Bounds on BeHeH⁵⁺ (equilateral triangle, R = 2 bohr) carried over from other molecules

Two electrons move in the continuum around fixed nuclei: Be, He and H form an equilateral triangle of side R, where R = 2. In atomic units Ĥ = h₁ + h₂ + 1/r₁₂, with h = −∇²/2 − 4/r_Be − 2/r_He − 1/r_H. Energies omit the nuclear repulsion, 2/2 + 4/2 + 8/2 = 7. The point group is Cs, with Be at (0.76, 0, 0), He at (−1.13, 0.65, 0) and H at (−0.76, −1.31, 0). How well do certified results for other charges and sizes bound the energy E of its lowest singlet and triplet, with no new integral?

Bounds are rounded outwards (lower ones down, upper ones up), with L/κ and its weighted sum rounded down. Percentages come from the printed numbers.

Let another molecule have the certified lower bound L, and fit on some of these centres when enlarged κ times. Scaling gives κT − ΣZ/r + 1/r₁₂ ≥ L/κ with its charges Z, where T is the kinetic energy. From a library of solved molecules of comparable charge and size, a linear program picks some, with weights w that use no more repulsion than Ĥ has (Σw ≤ 1), and leave a share t = 1 − Σwκ ≥ 0 of T. If charges totalling z are missing once w is rounded down, they and tT are bounded like a hydrogenic atom, which costs z²/t for singlets and 5z²/(8t) for triplets. Then E is at least Σ wL/κ less that cost. Each row names a molecule, its charges and the centres that it is put on, and κ is the first two centres' distance here over that in the molecule (rounded up if irrational). The linear program is run with molecules of up to two and then three centres, and a run is left out if it closes under a tenth of the remaining gap to the direct upper bound below.

singlets of diatomics | L | κ | Z at Be | Z at He | Z at H | L/κ | w
BeLi⁵⁺ (4, 3) on Be, He | −16.677 | 2/2 = 1 | 4 | 3 | 0 | −16.677 | 2/3
BeLi⁵⁺ (4, 3) on Be, H | −16.677 | 2/2 = 1 | 4 | 0 | 3 | −16.677 | 1/3
weighted sum |  | 1 | 4 | 2 | 1 | −16.6770 | 1

No charge is missing, so E ≥ −16.6770. From above, the library's best singlet trial function for this shape, that of BeH₂⁴⁺ (4, 1, 1) on Be, He, H, with κ = 1, has T ≤ 13.639, 1/r₁₂ ≤ 2.189 and Σ1/r ≥ 7.369 at Be and 1.005 at He/H, so E ≤ 13.639 + (2.189 − 4·7.369 − 3·1.005) ≤ −16.663.

triplets of diatomics | L | κ | Z at Be | Z at He | Z at H | L/κ | w
BeLi⁵⁺ (4, 3) on Be, He | −15.518 | 2/2 = 1 | 4 | 3 | 0 | −15.518 | 2/3
BeLi⁵⁺ (4, 3) on Be, H | −15.518 | 2/2 = 1 | 4 | 0 | 3 | −15.518 | 1/3
weighted sum |  | 1 | 4 | 2 | 1 | −15.5180 | 1

No charge is missing, so E ≥ −15.5180.

triplets of up to three centres | L | κ | Z at Be | Z at He | Z at H | L/κ | w
LiHe³⁺ (3, 2) on Be, He | −7.841 | 2/3 = 2/3 | 3 | 2 | 0 | −11.762 | 0.5
BHe₂⁷⁺ (5, 2, 2) on Be, He, H | −21.718 | 2/1.5 = 4/3 | 5 | 2 | 2 | −16.289 | 0.5
weighted sum |  | 1 | 4 | 2 | 1 | −14.0255 | 1

No charge is missing, so E ≥ −14.0255. From above, the library's best triplet trial function for this shape, that of BHe₂⁷⁺ (5, 2, 2) on Be, He, H, with κ = 4/3, has T ≤ 15.027, 1/r₁₂ ≤ 0.820 and Σ1/r ≥ 5.890 at Be and 2.028 at He/H, so E ≤ 15.027/(4/3)² + (0.820 − 4·5.890 − 3·2.028)/(4/3) ≤ −13.165.

Solving this system directly shows the losses. In brackets is each bound's distance from the direct upper bound, relative to the ionization energy (the ion's ground energy, from a separate trial function, less this level's upper bound: −9.504 + 16.668 = 7.164 for ¹A′, −9.504 + 13.588 = 4.084 for ³A′):

spin | direct enclosure | direct, without electron repulsion | carried lower bounds | carried upper bound
singlet | [−16.6685886, −16.6685517] | −19.016 (33%) | −16.6770 (0.12%) | −16.663 (0.077%)
triplet | [−13.588805, −13.588574] | −14.182 (15%) | −15.5180 (47%), −14.0255 (11%) | −13.165 (10%)

The carried bounds alone put the triplet at least 2.6375 above the singlet.